Necessary and sufficient conditions for the finite-range well 1/r^(3/2) to bind

In the continuum in three dimensions, H = −∇² − g v(r) (ħ = 1, mass ½), with v(r) = 1/r^(3/2) for r < 1 and v = 0 beyond. For angular momenta ℓ = 0, 1, 2, 5, 6, 7 and 8, bound the coupling at which the first bound state appears.

Bounds and their coefficients are rounded outwards (lower bounds down, sufficient couplings up). The table of lower bounds and the errors come from the printed numbers.

With t = ln r and λ = ℓ + ½, a sector binds exactly when some w(t), which stands for √r times the radial function, has ∫(w′² + λ²w²) dt < g∫q w² dt, where q = r²v. Hölder's inequality and the sharp Sobolev inequality on the line then require g^p I(p) ≥ C(2λ)^(2p−1), with I(p) = ∫q^p dt and C = p^p Γ(p)²/((p − 1)^(p−1) Γ(2p)) (Glaser–Martin–Grosse–Thirring). p = 1 is Bargmann's condition.

I(1) = ∫₀¹ 1/√r dr = 2, so g ≥ λ
I(5/4) ≈ 1.60000, so g ≥ 1.7703λ^(6/5)
I(3/2) ≈ 1.33333, so g ≥ 2.1080λ^(4/3)
I(2) = ∫₀¹ 1 dr = 1, so g ≥ 2.3094λ^(3/2)
I(3) = ∫₀¹ √r dr = 2/3 ≈ 0.666667, so g ≥ 2.2104λ^(5/3)
I(4) = ∫₀¹ r dr = 1/2 = 0.5, so g ≥ 2.0405λ^(7/4)
I(6) = ∫₀¹ r² dr = 1/3 ≈ 0.333333, so g ≥ 1.7917λ^(11/6)
p → ∞ is Hardy's bound. q peaks at r = 1, and q ≤ 1 gives g ≥ λ².

The resulting lower bounds on g are:
ℓ | p = 1 | 5/4 | 3/2 | 2 | 3 | 4 | 6 | ∞
0 | 0.500 | 0.770 | 0.836 | 0.816 | 0.696 | 0.606 | 0.502 | 0.250
1 | 1.50 | 2.87 | 3.61 | 4.24 | 4.34 | 4.14 | 3.76 | 2.25
2 | 2.50 | 5.31 | 7.15 | 9.12 | 10.17 | 10.1 | 9.61 | 6.25
5 | 5.50 | 13.6 | 20.4 | 29.7 | 37.8 | 40.3 | 40.7 | 30.2
6 | 6.50 | 16.7 | 25.5 | 38.2 | 50.0 | 53.9 | 55.4 | 42.2
7 | 7.50 | 19.8 | 30.9 | 47.4 | 63.5 | 69.3 | 72.0 | 56.2
8 | 8.50 | 23.0 | 36.5 | 57.2 | 78.2 | 86.3 | 90.6 | 72.2

As v never rises, the s wave also needs √g ∫√v dr ≥ π/2 (Calogero–Cohn), and ∫√v dr ≈ 4.00000 gives g ≥ 0.154.

Any trial w gives a sufficient coupling, the left side's integral over the right's. Calogero's has a kink at r = R, and the Sobolev optimizers are smooth.
ℓ = 0: √min(r/R, R/r) with R = 0.44 gives 1/0.88887, or 1.126. √sech(ln(r/0.36)) gives (3π/8)/1.26059, or 0.935.
ℓ = 1: min(r/R, R/r)^(3/2) with R = 0.61 gives 3/0.44477, or 6.75. sech²(3 ln(r/0.44)/4) gives (24/5)/0.976796, or 4.92.
ℓ = 2: min(r/R, R/r)^(5/2) with R = 0.68 gives 5/0.30087, or 16.7. sech²(5 ln(r/0.55)/4) gives 8/0.704804, or 11.36.
ℓ = 5: min(r/R, R/r)^(11/2) with R = 0.8 gives 11/0.15478, or 71.1. sech³(11 ln(r/0.67)/6) gives (704/35)/0.449795, or 44.72.
ℓ = 6: min(r/R, R/r)^(13/2) with R = 0.81 gives 13/0.13350, or 97.4. sech⁵(13 ln(r/0.66)/10) gives (6656/231)/0.477780, or 60.4.
ℓ = 7: min(r/R, R/r)^(15/2) with R = 0.82 gives 15/0.11736, or 127.9. sech⁵(3 ln(r/0.68)/2) gives (2560/77)/0.426179, or 78.1.
ℓ = 8: min(r/R, R/r)^(17/2) with R = 0.84 gives 17/0.10479, or 162.3. sech⁵(17 ln(r/0.71)/10) gives (8704/231)/0.384735, or 98.0.

A validated node count gives the true thresholds, and relative errors are measured from the middle of its interval. The table has them for the better upper bound and for the best finite p above. Its last columns share out the latter's loss, unless that is negligible, between the two inequalities, in the true state (uncertified).
ℓ | between | upper bound's error | p | its error | Hölder's share | Sobolev's
0 | 0.9176 and 0.9177 | 1.9% | 3/2 | 8.9% | 84% | 16%
1 | 4.808 and 4.809 | 2.3% | 3 | 9.7% | 86% | 14%
2 | 11.146 and 11.147 | 1.9% | 3 | 8.8% | 84% | 16%
5 | 43.869 and 43.870 | 1.9% | 6 | 7.2% | 82% | 18%
6 | 59.20 and 59.21 | 2.0% | 6 | 6.4% | 82% | 18%
7 | 76.72 and 76.73 | 1.8% | 6 | 6.2% | 82% | 18%
8 | 96.40 and 96.41 | 1.7% | 6 | 6.0% | 81% | 19%